Which of P, Q, G, T1 and T2 are needed: the valence electrons of BeN at 1.80 Å

BeN, with its nuclei 1.80 Å apart along z. We keep 7 electrons in 8 localized ROHF/cc-pVDZ orbitals of the doublet, and freeze the other 4. Filled in the mean field: 1 = σ(Be–N), 2 = s(N), 3 = πx(Be–N). Half filled: 4 = py(N). Empty: 5 = pz(Be), 6 = πx*(Be–N), 7 = py(Be), 8 = σ*(Be–N).

H = Σ h_pq E_pq + ½ Σ (pq|rs)(E_pq E_rs − δ_qr E_ps), where E_pq = a_p†a_q + b_p†b_q, and a and b annihilate up and down electrons. Our bounds are for this finite model, defined by these rounded integrals, with h_pq = h_qp, (pq|rs) = (qp|rs) = (rs|pq) and all others zero. Repulsion integrals under 15 were replaced by their mean field. All energies are in millihartree.
h11 = −2775, h22 = −3883, h33 = −3274, h44 = −3409, h55 = −1784, h66 = −1957, h77 = −1860, h88 = −2932, h12 = −355, h15 = −294, h18 = 823, h25 = 351, h28 = 42, h36 = 546, h47 = 374, h58 = −35
(11|11) = 422, (11|22) = 401, (11|33) = 398, (11|44) = 406, (11|55) = 340, (11|66) = 343, (11|77) = 338, (11|88) = 424, (22|22) = 675, (22|33) = 584, (22|44) = 620, (22|55) = 262, (22|66) = 299, (22|77) = 269, (22|88) = 533, (33|33) = 570, (33|44) = 543, (33|55) = 272, (33|66) = 313, (33|77) = 275, (33|88) = 487, (44|44) = 635, (44|55) = 271, (44|66) = 299, (44|77) = 285, (44|88) = 510, (55|55) = 380, (55|66) = 327, (55|77) = 330, (55|88) = 301, (66|66) = 353, (66|77) = 320, (66|88) = 324, (77|77) = 359, (77|88) = 307, (88|88) = 514
(12|12) = 44, (13|13) = 28, (14|14) = 25, (15|15) = 48, (16|16) = 40, (17|17) = 44, (18|18) = 125, (23|23) = 108, (24|24) = 119, (25|25) = 26, (26|26) = 22, (28|28) = 83, (34|34) = 29, (36|36) = 66, (38|38) = 24, (47|47) = 38, (48|48) = 25, (56|56) = 19, (57|57) = 19, (58|58) = 20, (67|67) = 17, (68|68) = 32, (78|78) = 32
(11|12) = 50, (11|15) = 46, (11|18) = −56, (11|25) = −18, (11|28) = −49, (11|36) = −25, (11|47) = −17, (11|58) = 27, (22|12) = 16, (22|15) = 49, (22|18) = −186, (22|25) = −96, (22|28) = 31, (22|36) = −143, (22|47) = −108, (22|58) = 30, (33|12) = 41, (33|15) = 49, (33|18) = −146, (33|25) = −73, (33|36) = −122, (33|47) = −79, (33|58) = 37, (44|12) = 43, (44|15) = 50, (44|18) = −164, (44|25) = −82, (44|36) = −119, (44|47) = −104, (44|58) = 40, (55|12) = 15, (55|18) = 25, (55|25) = 15, (55|28) = −34, (55|36) = 16, (66|12) = 15, (66|28) = −27, (77|18) = 29, (77|28) = −29, (77|47) = 16, (88|12) = 45, (88|15) = 39, (88|18) = −142, (88|25) = −59, (88|28) = −32, (88|36) = −83, (88|47) = −63, (88|58) = 35
(12|18) = −25, (12|28) = −54, (12|58) = 19, (13|16) = 16, (13|23) = 25, (13|68) = 23, (14|24) = 24, (14|48) = −15, (14|78) = 18, (15|18) = −16, (15|58) = 22, (16|38) = 15, (16|68) = 30, (17|78) = 34, (18|25) = 46, (18|36) = 75, (18|47) = 56, (18|58) = −21, (23|26) = −46, (23|56) = 16, (24|27) = −35, (24|45) = −17, (24|57) = 15, (25|36) = 36, (25|47) = 28, (28|58) = −17, (36|47) = 41

We want the energy E of the lowest doublet to within 4. In which order should the standard conditions be added, and which make others redundant? The variational 2-RDM (two-electron reduced density matrix) lower bound, or bootstrap, is a semidefinite program. Its unknowns are the one- and two-body moments (expectation values), and it minimizes ⟨H⟩ under conditions that the true state meets. The moments that it finds, the minimizer, need not be those of any state. They can be taken real, and averaged over spin rotations and the changes of orbitals' signs that leave H unchanged. For an open shell, averaging over rotations makes the program smaller but the bound weaker. They obey the sum rules ⟨N⟩ = 7, ⟨E_pq N⟩ = 7⟨E_pq⟩ and ⟨S²⟩ = ¾. The usual conditions are ⟨O†O⟩ ≥ 0 for every O that removes two electrons (the P condition), adds two (Q) or moves one (G), and each splits into a singlet and a triplet block by the spin of O. We start with Q alone. We leave aside doublet T2, which is by far the largest block. At each step we try several further conditions, and keep the cheapest that meets the target, or else the cheapest that gains at least three quarters as much as the best.

For orbital 1, say, α1 = a1†a1, β1 = b1†b1, α1′ = 1 − α1, n1 = E11, m1 = 2 − n1, q1 = n1 − 1, S1 is its spin, and z1, s1 and d1 project on zero, single and double occupation. A configuration lists the number of electrons in each orbital. The upper bound comes from a trial state, here the lowest doublet eigenvector, at −13601.665. Its main configurations, with their weights rounded down, are 22111000 39.5%, 22110001 31.8%, 12111001 14.4%, 12110002 4.4%, 12112000 2.7%, 21111001 1.4%. Numbers are computed in floating point unless they are called proved. Proved bounds are rounded outwards. Unproved energies and gains can be off by 1 in their last digit, as we round them so that they add up. Working uses the printed numbers, an expectation value given without working uses the unrounded moments, and a 0 may be a small number rounded.

Step 1. Q alone gives −17773.590, which leaves a gap of 4171.925. We show a few of the moments, rounded, in units of 10⁻³. We mostly pick ones that differ a lot from the trial state's, or that a test below depends on.
moment | meaning | trial state | minimizer
z1 | σ(Be–N) empty | 9 | 1122
n5n8 | electrons in pz(Be) times electrons in σ*(Be–N) | 180 | 9234
S1·S5 | spin correlation of σ(Be–N) and pz(Be) | 33 | −1190
S1·S8 | spin correlation of σ(Be–N) and σ*(Be–N) | −55 | 1202
E51 | an electron from σ(Be–N) to pz(Be) | 156 | 1816
E81 | an electron from σ(Be–N) to σ*(Be–N) | −388 | 1154
E81E85 | electrons from σ(Be–N) to σ*(Be–N) and from pz(Be) to σ*(Be–N) | 123 | 2741
Against the trial state, the minimizer changes the terms of H that move no electrons by −716.57. Among the others, it saves most on moving an electron from σ(Be–N) to σ*(Be–N) (−1002.67), then an electron from σ(Be–N) to pz(Be) (−862.12), then a pair from σ(Be–N) to σ*(Be–N) (−330.49).

To find the numbered tests, we scan thousands of simple inequalities at the minimizer, and pick a few that it breaks, favouring short ones with a large estimated gain.

(1) The spin of σ(Be–N) can't pair fully with s(N) and pz(Be) at once. They have spin j ≤ 1, and its product with a spin ½ is at least −(j + 1)/2. So S1·(S2 + S5) ≥ −s1.
⟨s1 + S1·S2 + S1·S5⟩ = −415 + (−71) + (−1190) = −1676, which is impossible. The trial state gives 267.

(2) This tests the amplitude for moving two electrons from σ(Be–N) and pz(Be) to σ*(Be–N) with the G operators u = b8†a5 and v = b1†a8.
⟨u†u⟩ = ⟨α5β8′⟩ = ⟨½ n5 − ¼ n5n8 + ⅓ S5·S8⟩ = ½(−938) − ¼(9234) + ⅓(−953) ≈ −3095, which is already impossible
⟨v†v⟩ = ⟨β1′α8⟩ = ⟨¼ m1n8 + ⅓ S1·S8⟩ = ¼(−3898) + ⅓(1202) ≈ −574, which is already impossible
⟨u†v⟩ = ⟨−a8†b8†b1a5⟩ = ⟨−½ E81E85⟩ = −½(2741) = −1370.5
For O = 2u + v, ⟨O†O⟩ = 4(−3095) + (−574) + 4(−1370.5) = −18436, which is impossible. The trial state gives 788.

Erdahl's T1 condition is ⟨O†O + OO†⟩ ≥ 0 for any sum O of products of three annihilators. The three-body terms cancel. T2 is like T1, but for products of a creator followed by two annihilators. Doublet or quartet limits O to that spin.
A condition's cost is its number of Lagrange multipliers: one for an equation or inequality, and r(r + 1)/2 for each spin block with r rows, which makes 6304 for P, Q and G. Its least eigenvalue is that of its matrix at the current minimizer, in the moments' units, with a row for each distinct product of operators. Its gain is the rise in the bound when we add it and solve again.
condition | cost | least eigenvalue | gain
singlet P | 666 | −3352 | 1750.555
triplet P | 406 | −1291 | 2081.699
singlet G | 2080 | −15210 | 3942.432
triplet G | 2080 | −7625 | 2327.377
doublet T1 | 14196 | −3412 | 3242.686
quartet T1 | 1596 | −1305 | 2410.104
quartet T2 | 25200 | −7628 | 3344.611
We keep singlet G, and the gap falls to 229.493.

Step 2.
moment | meaning | trial state | minimizer
n5 | electrons in pz(Be) | 647 | −46
n7 | electrons in py(Be) | 21 | 403
S5·S8 | spin correlation of pz(Be) and σ*(Be–N) | −97 | −791
E74 | an electron from py(N) to py(Be) | 21 | 105
E85 | an electron from pz(Be) to σ*(Be–N) | −575 | −928

(3) The spin of σ*(Be–N) can couple to pz(Be) only while that holds one electron, and S5·S8 is −¾ in a singlet and ¼ in a triplet. So S5·S8 ≥ −¾ s5.
⟨¾ s5 + S5·S8⟩ = ¾(−420) + (−791) = −1106, which is impossible. The trial state gives 334.

(4) This tests the amplitude for moving an electron from pz(Be) to σ*(Be–N) with the T2 operators u = α5a8 and v = α8a5, writing (u,v) for ⟨u†v + vu†⟩.
(u,u) = ⟨α5α8 + α5α8′⟩ = ⟨½ n5⟩ = ½(−46) = −23, which is already impossible
(v,v) = ⟨α5α8 + α5′α8⟩ = ⟨½ n8⟩ = ½(418) = 209
(u,v) = ⟨−a8†a5⟩ = ⟨−½ E85⟩ = −½(−928) = 464
For O = u − v, (O,O) = −23 + 209 − 2(464) = −742, which is impossible. The trial state gives 55.

condition | cost | least eigenvalue | gain
singlet P | 666 | −372 | 74.877
triplet P | 406 | −426 | 117.426
triplet G | 2080 | −1279 | 150.083
doublet T1 | 14196 | −412 | 147.820
quartet T1 | 1596 | −427 | 136.193
quartet T2 | 25200 | −1490 | 175.962
We keep quartet T1, and the gap falls to 93.300.

Step 3.
moment | meaning | trial state | minimizer
s3 | πx(Be–N) singly occupied | 981 | 731
z2 | s(N) empty | 3 | 40
S3·S5 | spin correlation of πx(Be–N) and pz(Be) | −177 | 44
E75² | a pair from pz(Be) to py(Be) | 10 | −112
E81E63 | electrons from σ(Be–N) to σ*(Be–N) and from πx(Be–N) to πx*(Be–N) | −36 | −178

(5) This tests the amplitude for moving a pair from pz(Be) to py(Be) with the P operators u = a7b7, v = a5b5 and w = a1b1.
⟨u†u⟩ = ⟨α7β7⟩ = ⟨d7⟩ = −44, which is already impossible
⟨v†v⟩ = ⟨α5β5⟩ = ⟨d5⟩ = −10, which is already impossible
⟨w†w⟩ = ⟨α1β1⟩ = ⟨1 − m1 + z1⟩ = 1000 − 374 + 127 = 753
⟨u†v⟩ = ⟨a7†b7†b5a5⟩ = ⟨½ E75²⟩ = ½(−112) = −56
⟨u†w⟩ = ⟨a7†b7†b1a1⟩ = ⟨½ E71²⟩ = ½(−266) = −133
⟨v†w⟩ = ⟨a5†b5†b1a1⟩ = ⟨½ E51²⟩ = ½(−222) = −111
For O = 4u + 3v + w, ⟨O†O⟩ = 16(−44) + 9(−10) + 753 + 24(−56) + 8(−133) + 6(−111) = −3115, which is impossible. The trial state gives 889.

(6) This tests the amplitude for moving an electron from σ(Be–N) to s(N) with the G operators u = b2†a2 and v = b1†a2.
⟨u†u⟩ = ⟨α2β2′⟩ = ⟨½ m2 − z2⟩ = ½(80) − 40 = 0
⟨v†v⟩ = ⟨β1′α2⟩ = ⟨½ m1 − ¼ m1m2 + ⅓ S1·S2⟩ = ½(374) − ¼(57) + ⅓(−23) ≈ 165
⟨u†v⟩ = ⟨−b2†b1 + b2†b1α2′⟩ = ⟨−½ E21 + ½ m2E21⟩ = −½(131) + ½(20) = −55.5
For O = 3u + v, ⟨O†O⟩ = 9(0) + 165 + 6(−55.5) = −168, which is impossible. The trial state gives 39.

condition | cost | least eigenvalue | gain
singlet P | 666 | −327 | 38.734
triplet P | 406 | −3.8 | 0.239
triplet G | 2080 | −117 | 27.468
doublet T1 | 14196 | −324 | 43.521
quartet T2 | 25200 | −185 | 40.353
The last addition has cut the gain of triplet P from 117.426 to 0.239. We keep singlet P, and the gap falls to 54.566.

Step 4.
moment | meaning | trial state | minimizer
d6 | πx*(Be–N) doubly occupied | 2 | 52
s3 | πx(Be–N) singly occupied | 981 | 708
S3·S5 | spin correlation of πx(Be–N) and pz(Be) | −177 | 32
S3·S6 | spin correlation of πx(Be–N) and πx*(Be–N) | 0 | −59
E81E63 | electrons from σ(Be–N) to σ*(Be–N) and from πx(Be–N) to πx*(Be–N) | −36 | −185
Against the trial state, the minimizer changes the terms of H that move no electrons by +8.73. Among the others, it saves most on moving two electrons from σ(Be–N) and πx(Be–N) to πx*(Be–N) and σ*(Be–N) (−24.47), then a pair from σ(Be–N) to σ*(Be–N) (−17.70), then two electrons from σ(Be–N) and py(N) to py(Be) and σ*(Be–N) (−16.96).

(7) W = 2 S6·S8 + S3·S6 vanishes unless πx*(Be–N) has an unpaired electron. If only orbital 8 has one too, W ≥ −3/2, and if only 3 has, W ≥ −¾. If both have, W is ¾ in the quartet and −¾ ± ½√3 in the doublets. So, rounding down, W ≥ −(13/8) s6.
⟨(13/8) s6 + 2 S6·S8 + S3·S6⟩ = (13/8)(−21) + 2(−30) + (−59) ≈ −153, which is impossible. The trial state gives 25.3.

(8) This tests a diagonal element of T2 on πx(Be–N) and πx*(Be–N), with u = b6†a3a6.
(u,u) = ⟨α3α6β6′ + α3′α6′β6⟩ = ⟨½ n6 − d6 + ⅔ S3·S6⟩ = ½(82) − 52 + ⅔(−59) ≈ −50, which is impossible. The trial state gives 9.3.

condition | cost | least eigenvalue | gain
triplet P | 406 | −19 | 4.732
triplet G | 2080 | −64 | 16.682
doublet T1 | 14196 | −78 | 10.741
quartet T2 | 25200 | −84 | 25.357
The last addition has raised the gain of triplet P from 0.239 to 4.732. We keep quartet T2, and the gap falls to 29.209.

Step 5.
moment | meaning | trial state | minimizer
q3 | excess electrons in πx(Be–N) | −11 | 176
s3 | πx(Be–N) singly occupied | 981 | 736
E63E74 | electrons from πx(Be–N) to πx*(Be–N) and from py(N) to py(Be) | −32 | −185
E73E64 | electrons from πx(Be–N) to py(Be) and from py(N) to πx*(Be–N) | 31 | 163
E81E63 | electrons from σ(Be–N) to σ*(Be–N) and from πx(Be–N) to πx*(Be–N) | −36 | −129

(9) This tests the amplitude for moving two electrons from πx(Be–N) and py(N) to πx*(Be–N) and py(Be) with the P operators u = a6a7, v = a3a7 and w = a3a4.
⟨u†u⟩ = ⟨α6α7⟩ = ⟨¼ n6n7 + ⅓ S6·S7⟩ = ¼(21) + ⅓(4) ≈ 6.6
⟨v†v⟩ = ⟨α3α7⟩ = ⟨¼ n7 + ¼ q3n7 + ⅓ S3·S7⟩ = ¼(86) + ¼(4) + ⅓(−30) = 12.5
⟨w†w⟩ = ⟨α3α4⟩ = ⟨¼ + ¼ q3 + ¼ q4 + ¼ q3q4 + ⅓ S3·S4⟩ = 250 + ¼(176) + ¼(60) + ¼(−44) + ⅓(177) = 357
⟨u†v⟩ = ⟨a6†a3α7⟩ = ⟨⅙ E63n7 − ⅙ E73E67⟩ = ⅙(−28) − ⅙(17) = −7.5
⟨u†w⟩ = ⟨a6†a7†a4a3⟩ = ⟨⅙ E63E74 − ⅙ E73E64⟩ = ⅙(−185) − ⅙(163) = −58
⟨v†w⟩ = ⟨a7†a4α3⟩ = ⟨⅙ E74 + ⅙ E74q3 − ⅙ E34E73⟩ = ⅙(78) + ⅙(−36) − ⅙(−6) = 8
For O = 8u + 3v + w, ⟨O†O⟩ = 64(6.6) + 9(12.5) + 357 + 48(−7.5) + 16(−58) + 6(8) ≈ −348, which is impossible. The trial state gives 234.

condition | cost | least eigenvalue | gain
triplet P | 406 | −5.2 | 1.222
triplet G | 2080 | −2.6 | 0.574
doublet T1 | 14196 | −25 | 2.916
We keep doublet T1, and the gap falls to 26.293.

We stop here, at our limit of five steps.

The bound falls short of the target.

T2′ extends T2 by letting each of its two squares add its own single annihilators, on any of the same orbitals, to O.
We are left with singlet Q, triplet Q, singlet G, quartet T1, singlet P, quartet T2 and doublet T1, which cost 44810 and leave 26.293. For comparison, P, Q and G leave 37.776, and all nine blocks leave 24.026. Adding all of T2′ to those, at a cost of 164856, would leave 6.298.

For the member of the multiplet with Sz = S, which S₊ annihilates, instead of the average over rotations, P, Q and G alone would cost 18200 and leave an energy gap of 26.431.

For the conditions that we kept, the Lagrange multipliers write H as a constant plus terms with nonnegative expectation values (a sum-of-squares certificate, too long to print). Rounding them and the trial state, checking in exact arithmetic and rounding the result outwards proves −13627.958 ≤ E ≤ −13601.664.
Evaluating the certificate in the trial state shows where the remaining gap is, rounded so as to add up: 1.729 in singlet Q, 9.881 in singlet G, 1.597 in quartet T1, 2.346 in singlet P, 6.507 in quartet T2 and 4.233 in doublet T1. The other condition has under 0.001.